Hydrogen in a spherical cavity with a Robin wall: local-energy bounds

In atomic units, H = −½∇² − 1/r acts in the 3D continuum region r < 4, with ∂ψ/∂r = −0.25ψ at r = 4. Bound E, the lowest level with ℓ = 3, from both sides. Levels are counted within that sector.

Bounds are rounded outwards (lower ones down, upper ones up). Gaps come from the printed numbers.

Put r = 4x and write the radial function as r³ f(x). On 0 < x < 1,
  Hf = [−x f″ − 8f′ − 8f]/(32x).
The boundary condition is f′(1) = −4f(1). If f > 0 inside, E lies between the extremes of the local energy e = Hf/f (Barta). For e to stay finite, f needs f′(0) = −f(0) (the cusp).

For f = a₀ + a₁x + a₂x² that means a₀ + a₁ = 0 and 4a₀ + 5a₁ + 6a₂ = 0, so f = 6 − 6x + x². Then e = (15 − 4x)/(96 − 96x + 16x²), which is least at x = 0 and greatest at x = 1, so 5/32 ≤ E ≤ 0.6875.

Degree 4 allows:
  f = 26 − 26x − 10x² + 18x³ − 5x⁴,
  f′ = −26 − 20x + 54x² − 20x³,
  f″ = −20 + 108x − 60x²,
  32x·Hf = 388x − 460x² + 76x³ + 40x⁴,
  e = (97 − 115x + 19x² + 10x³)/(208 − 208x − 80x² + 144x³ − 40x⁴).
Expand both polynomials in x^j(1 − x)^(4 − j):
j | numerator | denominator | ratio
0 | 97 | 208 | 0.4663
1 | 273 | 624 | 0.4375
2 | 256 | 544 | 0.4706
3 | 91 | 192 | 0.4740
4 | 11 | 24 | 0.4583
The denominators are positive, so f has no other zero and e is a weighted mean of the ratios. Rows 1 and 3 prove 0.4375 ≤ E ≤ 0.4740. Subdivision sharpens that to 0.4541 ≤ E ≤ 0.4669, with e least near x = 0.31.

Degree 6 does better:
  f = 262 − 262x − 100x² + 157x³ + 6x⁴ − 45x⁵ + 12x⁶,
  f′ = −262 − 200x + 471x² + 24x³ − 225x⁴ + 72x⁵,
  f″ = −200 + 942x + 72x² − 900x³ + 360x⁴,
  32x·Hf = 3896x − 3910x² − 1520x³ + 2652x⁴ − 576x⁵ − 96x⁶,
  e = (1948 − 1955x − 760x² + 1326x³ − 288x⁴ − 48x⁵)/(4192 − 4192x − 1600x² + 2512x³ + 96x⁴ − 720x⁵ + 192x⁶).
Expand both polynomials in x^j(1 − x)^(6 − j):
j | numerator | denominator | ratio
0 | 1948 | 4192 | 0.46469
1 | 9733 | 20960 | 0.46436
2 | 18685 | 40320 | 0.46342
3 | 17696 | 38032 | 0.46529
4 | 8800 | 18992 | 0.46335
5 | 2227 | 4800 | 0.46396
6 | 223 | 480 | 0.46458
Rows 4 and 3, rounded outwards, prove 0.46335 ≤ E ≤ 0.46530. Subdivision sharpens that to 0.46403 ≤ E ≤ 0.46470, with e least near x = 0.81.

The next level in the sector is Δ ≈ 1.48 higher. Polynomials fitted to flatten e about a numerical solution's energy, checked exactly, give:
degree | lower | upper | gap/Δ | seconds
4 | 0.457 | 0.473 | 0.011 | 0.005
6 | 0.464138 | 0.464207 | 4.7e-5 | 0.009
8 | 0.4641716 | 0.4641736 | 1.4e-6 | 0.01
10 | 0.464172545 | 0.464172565 | 1.4e-8 | 0.02

At E ≈ 0.4642 the eigenfunction's series begins 1 − x − 0.381x² + 0.597x³ + 0.0201x⁴ − 0.150x⁵, and f/262 begins 1 − x − 0.382x² + 0.599x³ + 0.0229x⁴ − 0.172x⁵. The printed f of degree 6 has ⟨r⟩ ≈ 3.311, against 3.311 for the eigenfunction (both uncertified). Its bounds are 4.5e-4 Δ apart, while its mean energy is only 2.6e-9 Δ above E (from unrounded values).

Local-energy bounds on the lowest level at four values of ℓ:
ℓ | lower | upper
0 | −0.5156 | −0.5155
1 | −0.1251 | −0.1249
2 | 0.1435 | 0.1436
3 | 0.4641 | 0.4642
So E lies above the lowest levels of ℓ = 0, 1 and 2.